Glauber dynamics of a lattice gas on the honeycomb bilayer

Every site of the honeycomb bilayer (each site has 3 in-plane bonds and 1 interlayer bond) has a particle (●) or none (○). A configuration's weight has a factor 3 per in-plane bond with both ends occupied, 1/2 per interlayer bond with both ends occupied and 2/3 per particle. At rate 1 each site is redrawn given the rest. Bound the generator's least nonzero decay rate Δ, for all large periodic systems whose sides are multiples of 6 cells.

All bounds and ranges are rounded outwards (lower limits down, upper ones up). The percentage width comes from the printed bounds.

Dobrushin's bound. A one-site difference between two coupled copies heals at rate 1. It spreads to a neighbour no faster than its influence, the total variation by which it changes that neighbour's law. So Δ ≥ 1 − Σ influence. Throughout, outside neighbours are treated as independent, even if shared or adjacent, which only adds cases. A site's law, as one neighbour (the partner) changes, with one row for each value of its odds:
other neighbours | odds ●:○ without the partner | P(●) if the partner is ●, ○ | influence
in-plane bond:
in-plane ●●, interlayer ● | 3:1 | 9/10, 3/4 | 3/20
in-plane ●●, interlayer ○ | 6:1 | 18/19, 6/7 | 12/133
in-plane ●○, interlayer ● | 1:1 | 3/4, 1/2 | 1/4
in-plane ●○, interlayer ○ | 2:1 | 6/7, 2/3 | 4/21
in-plane ○○, interlayer ● | 1:3 | 1/2, 1/4 | 1/4
in-plane ○○, interlayer ○ | 2:3 | 2/3, 2/5 | 4/15
interlayer bond:
in-plane ●●● | 18:1 | 9/10, 18/19 | 9/190
in-plane ●●○ | 6:1 | 3/4, 6/7 | 3/28
in-plane ●○○ | 2:1 | 1/2, 2/3 | 1/6
in-plane ○○○ | 2:3 | 1/4, 2/5 | 3/20
Here 1 − (3·4/15 + 1·1/6) gives Δ ≥ 1/30.

Pairs. Minus the generator is a sum H of projectors hₓ = 1 − (conditional average over site x), which commute unless adjacent, so H² ≥ H + Σ{h,h′} over bonds. Also {h,h′} ≥ −c(h + h′), with c the two sites' maximal correlation given the rest. The largest distinct values:
bond | their odds without each other | joint weights | c²
in-plane | 2:3, 2:3 | [[4,2], [2,3]] | 8²/(6·5·6·5) = 16/225
interlayer | 2:1, 2:1 | [[2,2], [2,1]] | 2²/(4·3·4·3) = 1/36
So the largest c on each bond equals the largest influence, and this gains nothing on Dobrushin.

The coefficient of h may depend on the other sites, which h leaves alone. An exact check shows {h,h′} + ah + a′h′ ≥ 0 with these a, listed by the site's odds without its partner, for partner ●, ○:
in-plane bond: 3:1 → 0.247, 0.065; 6:1 → 0.225, 0.015; 1:1 → 0.317, 0.163; 2:1 → 0.28, 0.096; 1:3 → 0.352, 0.237; 2:3 → 0.34, 0.201
interlayer bond: 18:1 → 0.044, 0.112; 6:1 → 0.088, 0.212; 2:1 → 0.109, 0.254; 2:3 → 0.075, 0.182
Over its bonds, a site's a add up, for example, to 3·0.247 + 0.044 = 0.785 amid in-plane ●●●, interlayer ●; 0.065 + 2·0.317 + 0.088 = 0.787 amid in-plane ●●○, interlayer ●; 0.015 + 2·0.28 + 0.212 = 0.787 amid in-plane ●●○, interlayer ○; 2·0.163 + 0.352 + 0.109 = 0.787 amid in-plane ●○○, interlayer ●; 2·0.096 + 0.34 + 0.254 = 0.786 amid in-plane ●○○, interlayer ○; 3·0.237 + 0.075 = 0.786 amid in-plane ○○○, interlayer ●; 3·0.201 + 0.182 = 0.785 amid in-plane ○○○, interlayer ○. The largest possible sum is 0.787, so Δ ≥ 0.213.

Clusters. A semidefinite program shares the products in H² among the bonds and the connected sets of k sites, so that each set's Σb{h,h′} + Σah is ≥ 0 for every boundary. Then Δ ≥ 1 − Σa, summed over the sets that contain a site.
k | shapes | boundary cases | Δ ≥ (each a constant) | Δ ≥ (each a depends on the neighbours) | unknowns in the latter | seconds
2 | 2 | 31 | 0.0333 | 0.215 | 20 | 0.02
3 | 2 | 187 | 0.0623 | 0.263 | 81 | 0.2
4 | 6 | 1097 | 0.116 | 0.321 | 207 | 9
Without the positive products of non-neighbours, k = 4 gives 0.250.

Upper bound. Δ ≤ ⟨H²⟩/⟨H⟩ for any test function. Take Σεₓuₓ, with u = 1, 0 on ●, ○ and ε changing sign across interlayer bonds only. With dₓ = hₓuₓ, the ratio is 1 + 2Σ_bonds Re(ε*ε′)⟨dd′⟩/Σ_sites |ε|²⟨d²⟩. Each average lies between its extremes over all boundary conditions of a surrounding patch:
patch | ⟨d²⟩ | ⟨dd′⟩ in-plane | ⟨dd′⟩ interlayer | Δ ≤
8 sites (0.01 s) | 0.094 to 0.201 | −0.0453 to −0.0104 | 0.0075 to 0.0225 | 0.808
10 sites (0.01 s) | 0.095 to 0.195 | −0.0447 to −0.0125 | 0.0077 to 0.0211 | 0.769
14 sites (0.02 s) | 0.098 to 0.171 | −0.0417 to −0.0151 | 0.0082 to 0.0184 | 0.688
20 sites (0.5 s) | 0.112 to 0.168 | −0.0314 to −0.0158 | 0.0089 to 0.0141 | 0.665
Per cell, the last is 1 + (−12·0.0158 − 4·0.0089)/(4·0.168). So 0.321 ≤ Δ ≤ 0.665, a width of 52% of the upper bound.